An electron in a hard sphere with a trigonal field and a magnetic field

In atomic units and without spin, H = ½(p + A)² + 20(x³ − 3xy²), with A = 5(−y, x, 0), in the continuum ball r < 1, with ψ = 0 at its wall. Enclose E, the lowest level with L_z ≡ 2 mod 3 and odd parity in z. Levels are counted within that sector.

Bounds are rounded outwards (lower ones and floors down, upper ones up). Gaps come from the printed numbers.

Split off U = 20(x³ − 3xy²) + 12.5(x² + y²), which is at least −20 in the ball. The rest, including 5L_z, separates, and local energies bound its first levels:
level | orbital (m) | at least | with U = −20
1 | 3d (−1) | 11.60 | −8.40
2 | 6h (−4) | 23.76 | 3.76
3 | 5g (−1) | 28.47 | 8.47
4 | 4f (2) | 34.41 | 14.41
5 | 4d (−1) | 36.35 | 16.35
6 | 9l (−7) | 46.80 | 26.80
7 | 8k (−4) | 47.94 | 27.94
8 | 7i (−1) | 50.25 | 30.25
9 | 6h (2) | 53.76 | 33.76

Try f = r²(1 − r)Y(2, −1), where Y(ℓ, m) are normalized spherical harmonics with Condon–Shortley signs.
  (x³ − 3xy²)Y(2, −1) = r³[(2√7/21)Y(3, 2) − (2√77/231)Y(5, 2) + (4√231/231)Y(5, −4)], and ⟨r³⟩ = 21/55.
  (x² + y²)Y(2, −1) = r²[(4/7)Y(2, −1) − (2√6/21)Y(4, −1)], and ⟨r²⟩ = 28/55.
With ⟨½p²⟩ = 18, E ≤ 18 − 5 + 40/11 ≤ 16.64, and the variance is 163.2. Temple's bound E ≥ ⟨H⟩ − variance/(ρ − ⟨H⟩) needs a floor ρ under level 2 but above ⟨H⟩, and 3.76 is too low.

To raise it, replace U by sU − 20(1 − s), so that every level rises with s. A floor ρ for one level then stays valid at larger s. There, each negative root of (H − ρ)v = μ(H − ρ)²v in a basis gives a floor ρ + 1/μ for one of the levels below (Lehmann). With 225 polynomials, and each s chosen beforehand from their Ritz values:
s | floor used | new floors, from level 1 | seconds, given the matrices
0.1 | 33.76 for level 9 | −6.09, 6.28, 10.81, 16.81, 18.63, 29.42, 30.43, 32.64 | 0.02
0.15 | 32.64 for level 8 | −4.94, 7.53, 11.99, 18.01, 19.77, 30.71, 31.68 | 0.02
0.6 | 30.71 for level 6 | 5.30, 18.50, 22.58, 28.57, 30.29 | 0.02
0.65 | 30.29 for level 5 | 6.43, 19.68, 23.77, 29.72 | 0.02
0.85 | 29.72 for level 4 | 10.93, 24.35, 28.51 | 0.02
1 | 28.51 for level 3 | 14.28, 27.80 | 0.02
With ρ = 27.80 as the floor for level 2, the single function f gives E ≥ 16.636 − 163.2/11.16 ≥ 2. Three orthogonal functions, each normalized, do better:
function | row of H | row of H² | coefficient
r²(1 − r)Y(2, −1) | 16.6364, 7.8296, 2.0745 | 439.949, 888.118, 147.346 | 30
r²(1 − r)(r − 7/10)Y(2, −1) | 7.8296, 46.4139, 1.2869 | 888.118, 3923.470, 174.075 | −7
r³(1 − r)Y(3, 2) | 2.0745, 1.2869, 42.3077 | 147.346, 174.075, 2223.154 | −1
That mixture has ⟨H⟩ ≈ 13894.4634/950 ≈ 14.6258, ⟨H²⟩ ≈ 211014.014/950 ≈ 222.120 and variance 8.21, so 14.00 ≤ E ≤ 14.63.

Lehmann's lower bound is Temple's for the best mixture. Here it and Ritz's upper bound use polynomials in r, x, y and z that vanish at the wall, and Δ ≈ 13.5 is the distance to level 2.
degree | functions | Lehmann from 27.80 | Ritz | gap/Δ | seconds, given the matrices
3 | 1 | 2 | 17 | 1.1 | 0.005
4 | 3 | 14.00 | 14.60 | 0.044 | 0.004
5 | 6 | 14.07 | 14.53 | 0.034 | 0.004
6 | 11 | 14.26 | 14.37 | 0.0081 | 0.005
7 | 18 | 14.278 | 14.292 | 0.0010 | 0.005
9 | 39 | 14.2849 | 14.2867 | 1.3e-4 | 0.007
11 | 72 | 14.285115 | 14.285160 | 3.3e-6 | 0.008
13 | 120 | 14.2851299 | 14.2851362 | 4.7e-7 | 0.02
The first floor, 3.76, is below E itself.

The best function has ⟨x³ − 3xy²⟩ ≈ −0.0300 (f has 0) and ⟨x² + y²⟩ ≈ 0.234 (f has 0.291), and its largest weights are 0.9792 on Y(2, −1), 0.0132 on Y(5, −4), 0.0040 on Y(3, 2), 0.0034 on Y(4, −1) and 8.9e-5 on Y(8, −7) (uncertified).

Scaling the applied fields:
factor | steps in s | level 2's floor before | after | lower | upper
0.1 | 1 | 23.41 | 25.45 | 16.1355 | 16.1356
0.3 | 2 | 21.41 | 27.74 | 15.3548 | 15.3549
0.7 | 2 | 15.76 | 30.39 | 14.4478 | 14.4480
1 | 6 | 3.76 | 27.80 | 14.2851 | 14.2852
1.3 | 6 | −8.24 | 23.59 | 14.4816 | 14.4817